Lowest energy at 8 flux quanta per cell in a hexagonal lattice with plane group p6mm

A spinless charge in the infinite plane has H = (−i∇ − A)² + V, with

V = 0.4 C₁ + 0.2 C₂ − 0.2 C₃
C₁ = cos x + cos y + cos(x − y)
C₂ = cos 2x + cos 2y + cos(2x − 2y)
C₃ = cos(3x − 2y) + cos(3x − y) + cos(2x − 3y) + cos(2x + y) + cos(x − 3y) + cos(x + 2y)

The coordinates are the phases bᵢ·r of the cell's reciprocal basis, so ∇² = ∂x² + ∂x∂y + ∂y², with energies in units of ħ²b₁²/2m. Reciprocal vectors G = (h, j) have integer entries, and |G|² = h² + hj + j². Lengths are in units of 1/b₁. The field B = curl A is uniform, and B times the cell's area is 2π × 8. Bound the bottom E₀ of the spectrum.

Bounds are rounded outwards (lower ones down, upper ones up) unless marked ≈, and the factors exp(−X/2) and √(1 − exp(−X)) below are rounded up. Percentages come from the printed numbers.

The cell's area is 4π²/√0.75, so B ≈ 1.1026578, and without V the Landau levels are (2n + 1)B. Term by term V ≥ −(0.4×3 + 0.2×3 + 0.2×6) = −3, and subdividing the cell proves V ≥ v = −1.15. Hence E₀ ≥ B + v ≥ −0.048. By the diamagnetic inequality, E₀ is also at least its value with no field, which plane waves put above −0.181. To mix the two, let K = (−i∇ − A)² ≥ B and write H = 0.8K + (0.2K + V). The bracket is at least the bottom of −0.2∇² + V, which plane waves put above −0.406. So E₀ ≥ 0.8B − 0.406 ≥ 0.476, better than either.

Let P project on the lowest Landau level. It turns a wave exp(iG·r) into exp(−X/2) times a unitary, with X = |G|²/2B. These are the waves of V and V²:

wave | G² | sum of coefficients' sizes ≤ | X | exp(−X/2) ≤
C₁ | 1 | 3 | 0.453 | 0.798
C₂ | 4 | 3 | 1.814 | 0.404
C₃ | 7 | 6 | 3.17 | 0.205
C₄ = cos(2x − y) + cos(x − 2y) + cos(x + y) | 3 | 3 | 1.36 | 0.507
C₅ = cos 3x + cos 3y + cos(3x − 3y) | 9 | 3 | 4.081 | 0.130
C₆ = cos(4x − 2y) + cos(2x − 4y) + cos(2x + 2y) | 12 | 3 | 5.44 | 0.066
C₇ = cos(4x − 3y) + cos(4x − y) + cos(3x − 4y) + cos(3x + y) + cos(x − 4y) + cos(x + 3y) | 13 | 6 | 5.89 | 0.053
C₈ = cos 4x + cos 4y + cos(4x − 4y) | 16 | 3 | 7.26 | 0.027
C₉ = cos(5x − 3y) + cos(5x − 2y) + cos(3x − 5y) + cos(3x + 2y) + cos(2x − 5y) + cos(2x + 3y) | 19 | 6 | 8.62 | 0.014
C₁₁ = cos 5x + cos 5y + cos(5x − 5y) | 25 | 3 | 11.3 | 0.004
C₁₂ = cos(6x − 3y) + cos(3x − 6y) + cos(3x + 3y) | 27 | 3 | 12.2 | 0.003
C₁₃ = cos(6x − 4y) + cos(6x − 2y) + cos(4x − 6y) + cos(4x + 2y) + cos(2x − 6y) + cos(2x + 4y) | 28 | 6 | 12.7 | 0.002

So ‖PVP‖ ≤ 1.2×0.798 + 0.6×0.404 + 1.2×0.205 = 1.446. Each wave leaks out of the level with amplitude √(1 − exp(−X)), so the squared coupling to higher levels is at most (1.2×0.604 + 0.6×0.915 + 1.2×0.979)² ≤ 6.00. It's also at most ‖PV²P‖, and
V² = 0.42 + 0.2 C₁ − 0.04 C₂ + 0.04 C₃ + 0.12 C₄ − 0.16 C₅ − 0.08 C₆ − 0.12 C₇ + 0.06 C₈ − 0.04 C₉ + 0.04 C₁₁ + 0.04 C₁₂ + 0.02 C₁₃
makes that at most 0.42 + 0.6×0.798 + 0.12×0.404 + 0.24×0.205 + 0.36×0.507 + 0.48×0.13 + 0.24×0.066 + 0.72×0.053 + 0.18×0.027 + 0.24×0.014 + 0.12×0.004 + 0.12×0.003 + 0.12×0.002 ≤ 1.31. The two blocks of H are at least B − 1.446 ≥ −0.3434 and 3B + v ≥ 2.1579. The 2×2 matrix with that diagonal and squared coupling 1.31 gives E₀ ≥ −0.789, which is no improvement. From above, the level's Gaussian state damps each wave by exp(−X). Centred at (2/3, 4/3)π, where C₁ ≈ −1.50, C₂ ≈ −1.50 and C₃ ≈ −3.00, it gives E₀ ≤ 0.698.

The unitaries for (1, 0) and (0, 1) commute up to exp(±2πi × 1/8), so they reduce to 8×8 clock and shift matrices, times phases exp(iθ₁) and exp(iθ₂). Now let P keep N levels. At each θ, Ritz's method gives an upper bound. Any E < (2N + 1)B + v is a lower one if no eigenvalue falls below it on subtracting [PV²P − (PVP)²]/[(2N + 1)B + v − E] (Schur). The best state's energy is stationary in θ, so a grid of half-spacing δ misses it by at most ½Σ|V(G)|(|h| + |j|)²δ² ≈ 13.6δ², an allowance that the lower bounds include.

N | (2N + 1)B + v | E₀ ≥ | E₀ ≤ | width/(B − E₀) | allowance for θ | time
1 | 2.16 | 0.566 | 0.650 | 18% | 0.00072 | 1.7 s
2 | 4.36 | 0.612 | 0.645 | 7.0% | 0.00072 | 0.8 s
4 | 8.77 | 0.627 | 0.638 | 2.3% | 8.0×10⁻⁵ | 2.2 s
8 | 17.60 | 0.62861 | 0.62895 | 0.072% | 8.0×10⁻⁵ | 6.5 s
14 | 30.83 | 0.628632 | 0.628714 | 0.017% | 8.0×10⁻⁵ | 17 s

So 0.628632 ≤ E₀ ≤ 0.628714, and the lattice lowers the energy by between 0.473943 and 0.474026. The lowest level's upper bound alone finds 96% of the proved 0.473943. At other fields:

flux quanta | B | E₀ | B − E₀
0 | 0 | [−0.181, −0.180] | [0.180, 0.181]
4 | 0.5513 | [0.199, 0.203] | [0.348, 0.353]
8 | 1.1026578 | [0.628632, 0.628714] | [0.473943, 0.474026]
16 | 2.2053 | [1.655, 1.657] | [0.548, 0.551]